Choosing moments to bound the energy of a C₁₂H₁₂ non-Kekulé diradical with one pentagon in the Hubbard model

The molecule is C₁₂H₁₂, with the SMILES [CH2]C(=C)C=C1C=C([CH2])C=C1C=C. Its 12 carbons, numbered in that order, have one π orbital each, and the 12 bonds are 1–2–3, 4–5–6–7–8, 9–10–11–12, 2–4, 5–10 and 7–9. The Hamiltonian is H = −t Σ hᵢⱼ + U Σ nᵢ↑nᵢ↓, where hᵢⱼ = Σσ (c†ᵢσ cⱼσ + h.c.) hops along a bond. Here t = 1 and U = 6, so energies are in units of t.

E₀ is the lowest energy of this finite lattice model with 12 π electrons. Which of 10 families of constraints raise a lower bound on it most cheaply?

Bounds are rounded outwards (lower ones down, upper ones up). Unless stated otherwise, gaps and percentages come from the printed numbers.

The Hückel levels are −2.338, −1.776, −1.423, −1, −0.511, 0 (twice), 0.343, 1, 1.640, 1.919 and 2.146, so 12 free electrons leave an open shell, with two in the two orbitals at 0, at a total of −14.10. With the interaction, the best determinant found, with Sᶻ = 1, gives E₀ ≤ −3.588, and a Lanczos vector of spin 1 over 853,776 determinants gives E₀ ≤ −4.766. Their difference, 1.178, serves as the correlation energy.

A ground state makes the matrix ⟨A†B⟩ positive semidefinite for A, B in any list of operators, and has ⟨A†(Σnᵢ − 12)⟩ = 0, so the least ⟨H⟩ under these conditions is a lower bound. The first list has 1, cᵢσ, nᵢ, nᵢ↑nᵢ↓, cᵢ↑cᵢ↓, the spins Sᵢ and their adjoints. Averaging over spin rotations and the symmetry (1↔3) leaves 413 unknown moments, and the bound is −14.057. No state has the optimal moments found. They make atom 2 empty, single and double with probabilities p₀ = 0.000, p₁ = 1.000 and p₂ = 0.000, for which Cauchy–Schwarz limits √(⟨h₁₂⟩² + ⟨h₂₃⟩² + ⟨h₂₄⟩²) to √(8p₁)(√p₀ + √p₂) = 0.00, yet they have √(1.246² + 1.246² + 0.913²) = 1.98.

At atom 2 the equations of motion are
  [c₂↑, H] = −c₁↑ − c₃↑ − c₄↑ + 6n₂↓c₂↑,
  [n₂↓c₂↑, H] = 6n₂↓c₂↑ − (n₂↓c₁↑ − S⁻₂c₁↓ + c†₁↓c₂↑c₂↓) − (n₂↓c₃↑ − S⁻₂c₃↓ + c†₃↓c₂↑c₂↓) − (n₂↓c₄↑ − S⁻₂c₄↓ + c†₄↓c₂↑c₂↓).
They suggest some of these 10 candidates, each taken together with adjoints, spin-rotated images and i ↔ j:
- Hubbard operators: nᵢ↓cᵢ↑ on the 12 atoms
- bond hops: c†ᵢσ cⱼσ′ on the 12 bonds
- spin-dressed electrons: Sᶻᵢcⱼ↑ + S⁻ᵢcⱼ↓ on the 12 bonds
- charge-dressed electrons: nᵢcⱼ↑ on the 12 bonds
- pair-dressed holes: c†ⱼ↓cᵢ↑cᵢ↓ on the 12 bonds
- electron triples: cᵢ↑cᵢ↓cⱼ↑ on the 12 bonds
- distant spin dressings: Sᶻᵢcₖ↑ + S⁻ᵢcₖ↓ on the 16 pairs i, k two bonds apart
- two-site density matrices: ρ ⪰ 0 on the 12 bonds
- three-site density matrices: ρ ⪰ 0 on the 16 connected triples
- stationarity conditions: ⟨[H, A†B]⟩ = 0, true of any eigenstate, for A and B of the form cᵢ↑ or nᵢ↓cᵢ↑

Each round tries every candidate left. The table gives the share of the remaining gap that it closes, and in brackets the moments that it adds. Of those that close at least 2% and a third of the round's largest share, the best per added moment is kept. A row ends when its family is kept, and too large means over 3500 moments. We stop after six rounds. Figures for sets whose bounds aren't printed use unrounded values.

candidate | round 1 | round 2 | round 3 | round 4 | round 5 | round 6
Hubbard operators | 85% (167) | 73% (134)
bond hops | 83% (531) | 71% (509) | 11% (509) | 15% (465) | 2% (377) | too large
spin-dressed electrons | 0% (442) | 45% (409) | 58% (609)
charge-dressed electrons | 70% (442) | 48% (409) | 19% (609) | 3% (951) | 9% (776) | too large
pair-dressed holes | 56% (417) | 22% (395) | 8% (595) | 3% (937) | 12% (776) | too large
electron triples | 0% (289) | 12% (267) | 0% (267) | 0% (252) | 1% (164) | 0.3% (164)
distant spin dressings | 0% (674) | 23% (674) | 26% (873) | 56% (1337) | 28% (1279)
two-site density matrices | 45% (33)
three-site density matrices | 80% (1071) | 65% (1038) | 31% (994) | 42% (833)
stationarity conditions | 0% (221) | 0.1% (210) | 1% (159) | 1% (159) | 7% (128) | 5% (128)

round | added | moments | largest block | seconds for the kept set | E₀ ≥ | gap/correlation energy
1 | two-site density matrices | 446 | 22 | 0.4 | −9.910 | 437%
2 | Hubbard operators | 580 | 22 | 0.5 | −6.175 | 120%
3 | spin-dressed electrons | 1189 | 44 | 1.8 | −5.355 | 50%
4 | three-site density matrices | 2022 | 44 | 7.8 | −5.110 | 29%
5 | distant spin dressings | 3301 | 73 | 25 | −5.015 | 21%
6 | stationarity conditions | 3429 | 73 | 30 | −5.003 | 20%

The spin-dressed electrons work together with the two-site density matrices: they raise the bound by under 0.001 in round 1, but by 2.301 in round 2. Once the Hubbard operators are in, the gain from bond hops falls from 3.657 to 0.151. Leaving one family out of the final set multiplies its gap by 1.00 (two-site density matrices), 3.1 (Hubbard operators), 3.0 (spin-dressed electrons), 1.08 (three-site density matrices), 1.35 (distant spin dressings) and 1.05 (stationarity conditions).

Here are some uncertified moments of the optima found, beside the symmetry-averaged trial state's. Some spin correlations are left out.

moment | round 1 | round 2 | round 6 | trial state
⟨n₂⟩ | 1.001 | 0.999 | 1.000 | 1.000
⟨n₄⟩ | 0.997 | 1.000 | 0.999 | 0.999
⟨n₅⟩ | 1.001 | 1.000 | 1.000 | 0.999
⟨n₆⟩ | 1.000 | 1.000 | 1.001 | 1.003
⟨n₁↑n₁↓⟩ | 0.044 | 0.030 | 0.030 | 0.031
⟨n₂↑n₂↓⟩ | 0.051 | 0.083 | 0.076 | 0.075
⟨n₄↑n₄↓⟩ | 0.049 | 0.052 | 0.056 | 0.054
⟨n₅↑n₅↓⟩ | 0.054 | 0.076 | 0.075 | 0.073
⟨n₆↑n₆↓⟩ | 0.053 | 0.052 | 0.055 | 0.054
⟨h₁₂⟩ | 1.126 | 0.886 | 0.741 | 0.768
⟨h₂₄⟩ | 1.157 | 0.794 | 0.694 | 0.607
⟨h₄₅⟩ | 1.186 | 0.836 | 0.826 | 0.800
⟨h₅₆⟩ | 1.034 | 0.832 | 0.769 | 0.754
⟨h₅,₁₀⟩ | 0.998 | 0.737 | 0.535 | 0.451
⟨S₁·S₂⟩ | – | – | −0.359 | −0.379
⟨S₂·S₄⟩ | – | – | −0.287 | −0.237
⟨S₄·S₅⟩ | – | – | −0.393 | −0.385
⟨S₅·S₆⟩ | – | – | −0.332 | −0.349

The mean occupations per one-electron orbital, each rounded on its own, are:

level | round 1 | round 2 | round 6 | trial state
−2.338 | 1.995 | 1.839 | 1.733 | 1.715
−1.776 | 1.980 | 1.763 | 1.660 | 1.642
−1.423 | 1.895 | 1.685 | 1.605 | 1.575
−1.000 | 1.974 | 1.548 | 1.516 | 1.488
−0.511 | 1.838 | 1.312 | 1.365 | 1.404
0.000 | 1.029 | 0.997 | 1.002 | 1.000
0.343 | 0.127 | 0.770 | 0.672 | 0.659
1.000 | 0.077 | 0.442 | 0.466 | 0.477
1.640 | 0.025 | 0.260 | 0.368 | 0.389
1.919 | 0.010 | 0.208 | 0.321 | 0.341
2.146 | 0.021 | 0.178 | 0.291 | 0.310

With the multipliers checked in interval arithmetic, the families kept give −5.003 ≤ E₀ ≤ −4.766. For other values of U, here is the bracket with the first list and Hubbard operators, and the share of it that one more family closes.

U | 1 | 2 | 4 | 8 | 16
E₀ ≤ | −11.538 | −9.436 | −6.491 | −3.717 | −1.936
E₀ ≥ | −11.887 | −10.192 | −7.778 | −5.063 | −2.848
bond hops | 1% | 3% | 6% | 5% | 3%
spin-dressed electrons | 60% | 58% | 57% | 60% | 65%
charge-dressed electrons | 13% | 16% | 18% | 19% | 16%
pair-dressed holes | 10% | 8% | 7% | 5% | 2%
electron triples | 0% | 0% | 0% | 0% | 0%
distant spin dressings | 53% | 43% | 32% | 21% | 11%
two-site density matrices | 0% | 0% | 0% | 0% | 0%
three-site density matrices | 21% | 22% | 27% | 34% | 39%
stationarity conditions | <0.1% | <0.1% | <0.1% | 0% | 0%